Ground-state bootstrap of three planar rotors with dipole-like coupling

The angles φⱼ have period 2π, and nⱼ = −i ∂/∂φⱼ has no cut-off. H = n₁² + n₂² + n₃² + V, with
  V = −1.5 cos(φ₁ + φ₂) − 1.5 cos(φ₁ + φ₃) − 0.5 cos(φ₁ − φ₃) − 0.5 cos(φ₁ − φ₂) − 1.5 cos(φ₂ + φ₃) − 0.5 cos(φ₂ − φ₃).
Bound the ground energy E₀ on both sides.

Bounds are rounded outwards (lower ones down, upper ones up). Gaps and growth factors come from the printed numbers.

The ground state is invariant under (φ₁, φ₂, φ₃) → (−φ₁, −φ₂, −φ₃), (φ₁, φ₂, φ₃) → (φ₁ + π, φ₂ + π, φ₃ + π), (φ₂, φ₃) → (φ₃, φ₂) and (φ₁, φ₂) → (φ₂, φ₁). For an angle θ, write i[H, θ] = 2κm with [θ, m] = i, and V′ = i[m, V]. The stationarity of m sin tθ is the recursion 2κt⟨m cos tθ m⟩ = ⟨V′ sin tθ⟩ − ½κt³⟨cos tθ⟩. For instance, at t = 1:
  θ = φ₁ + φ₂: κ = 2, m = 0.5n₁ + 0.5n₂, V′ = 1.5 sin(φ₁ + φ₂) + 0.75 sin(φ₁ + φ₃) + 0.25 sin(φ₁ − φ₃) + 0.75 sin(φ₂ + φ₃) + 0.25 sin(φ₂ − φ₃)
    ⟨m cos θ m⟩ = (6 − 8⟨cos(φ₁ + φ₂)⟩ + ⟨cos(φ₁ + φ₃)⟩ + 3⟨cos(φ₁ − φ₃)⟩ + ⟨cos(φ₂ + φ₃)⟩ + 3⟨cos(φ₂ − φ₃)⟩ − 6⟨cos(2φ₁ + 2φ₂)⟩ − 3⟨cos(2φ₁ + φ₂ + φ₃)⟩ − ⟨cos(2φ₁ + φ₂ − φ₃)⟩ − 3⟨cos(φ₁ + 2φ₂ + φ₃)⟩ − ⟨cos(φ₁ + 2φ₂ − φ₃)⟩)/32
  θ = φ₁ − φ₃: κ = 2, m = 0.5n₁ − 0.5n₃, V′ = 0.75 sin(φ₁ + φ₂) + 0.5 sin(φ₁ − φ₃) + 0.25 sin(φ₁ − φ₂) − 0.75 sin(φ₂ + φ₃) + 0.25 sin(φ₂ − φ₃)
    ⟨m cos θ m⟩ = (2 + 3⟨cos(φ₁ + φ₂)⟩ − 8⟨cos(φ₁ − φ₃)⟩ + ⟨cos(φ₁ − φ₂)⟩ + 3⟨cos(φ₂ + φ₃)⟩ + ⟨cos(φ₂ − φ₃)⟩ − 3⟨cos(2φ₁ + φ₂ − φ₃)⟩ − 2⟨cos(2φ₁ − 2φ₃)⟩ − ⟨cos(2φ₁ − φ₂ − φ₃)⟩ − ⟨cos(φ₁ + φ₂ − 2φ₃)⟩ − 3⟨cos(φ₁ − φ₂ − 2φ₃)⟩)/32

For a real periodic F, H is the local energy ε = (H exp F)/exp F plus a positive form in the operators ∂ⱼ − ∂ⱼF. Take
  F = 0.4 cos(φ₁ + φ₂) + 0.4 cos(φ₁ + φ₃) + 0.2 cos(φ₁ − φ₃) + 0.2 cos(φ₁ − φ₂) + 0.4 cos(φ₂ + φ₃) + 0.2 cos(φ₂ − φ₃)
  ∂₁F = −0.4 sin(φ₁ + φ₂) − 0.4 sin(φ₁ + φ₃) − 0.2 sin(φ₁ − φ₃) − 0.2 sin(φ₁ − φ₂)
  ∂₂F = −0.4 sin(φ₁ + φ₂) + 0.2 sin(φ₁ − φ₂) − 0.4 sin(φ₂ + φ₃) − 0.2 sin(φ₂ − φ₃)
  ∂₃F = −0.4 sin(φ₁ + φ₃) + 0.2 sin(φ₁ − φ₃) − 0.4 sin(φ₂ + φ₃) + 0.2 sin(φ₂ − φ₃)
  ε = −0.6 − 0.86 cos(φ₁ + φ₂) − 0.86 cos(φ₁ + φ₃) − 0.3 cos(φ₁ − φ₃) − 0.3 cos(φ₁ − φ₂) − 0.86 cos(φ₂ + φ₃) − 0.3 cos(φ₂ − φ₃) + 0.16 cos(2φ₁ + 2φ₂) + 0.16 cos(2φ₁ + φ₂ + φ₃) + 0.08 cos(2φ₁ + φ₂ − φ₃) + 0.16 cos(2φ₁ + 2φ₃) + 0.04 cos(2φ₁ − 2φ₃) + 0.08 cos(2φ₁ − φ₂ + φ₃) + 0.04 cos(2φ₁ − φ₂ − φ₃) + 0.04 cos(2φ₁ − 2φ₂) + 0.16 cos(φ₁ + 2φ₂ + φ₃) + 0.08 cos(φ₁ + 2φ₂ − φ₃) + 0.16 cos(φ₁ + φ₂ + 2φ₃) + 0.04 cos(φ₁ + φ₂ − 2φ₃) + 0.08 cos(φ₁ − φ₂ + 2φ₃) + 0.08 cos(φ₁ − φ₂ − 2φ₃) + 0.04 cos(φ₁ − 2φ₂ + φ₃) + 0.08 cos(φ₁ − 2φ₂ − φ₃) + 0.16 cos(2φ₂ + 2φ₃) + 0.04 cos(2φ₂ − 2φ₃)
A sum of squares proves ε ≥ −2.8, so E₀ ≥ −2.8.

At level L, an operator O combines products of up to L of V's exponentials, and of up to L − 1 with one nⱼ. Every state has ⟨O†O⟩ ≥ 0, and the ground state is stationary and has ⟨O†[H, O]⟩ ≥ 0 too. The least and greatest ⟨H⟩ that they allow bound E₀, by exactly checked semidefinite duals. The gap is from the lower bound to the best trial energy, relative to the energy gained from V, −E₀ ≈ 2.25.

L | operators | lower, from ⟨O†O⟩ alone | lower | upper | gap | seconds
1 | 16 | −2.73 | −2.61 | none | 0.16 | 0.1
2 | 94 | −2.306 | −2.2581 | −1.04 | 0.0043 | 2

Trial states give E₀ ≤ −2.165 (a product state) and E₀ ≤ −2.2484 (all |nⱼ| ≤ 9). With constraints left out at level 2:

restriction | lower | distance from the best trial energy grows by
only multiples of one term's angle | −2.273 | ×2.5
⟨O†[H, O]⟩ ≥ 0 only at level 1, stationarity kept | −2.303 | ×5.6
no product of two exponentials | −2.325 | ×7.9
no new operator uses φ₁ + φ₂, φ₁ + φ₃ or φ₂ + φ₃ | −2.42 | ×18
no new operator uses φ₁ − φ₃, φ₁ − φ₂ or φ₂ − φ₃ | −2.291 | ×4.4

The constraints bound other means too. The last two columns are uncertified.

mean of | certified at level 2, with ⟨H⟩ ≤ the trial energy | an optimum of ⟨O†O⟩ ≥ 0 at level 1 | product state
cos(φ₁ − φ₂) | [0.567, 0.605] | 0.60 | 0.64
cos(φ₁ + φ₂) | [0.646, 0.671] | 0.67 | 0.64
n₁² | [0.505, 0.559] | 0.40 | 0.56
n₁n₂ | [0.067, 0.085] | 0.067 | 0 within 10⁻⁴

Second-order perturbation theory gives −1.875, which is provably too high. The harmonic approximation min V + ½Σω, with min V ≈ −6 and ω ≈ 2.45, 2.45, 3.46, gives −1.82, which is provably too high.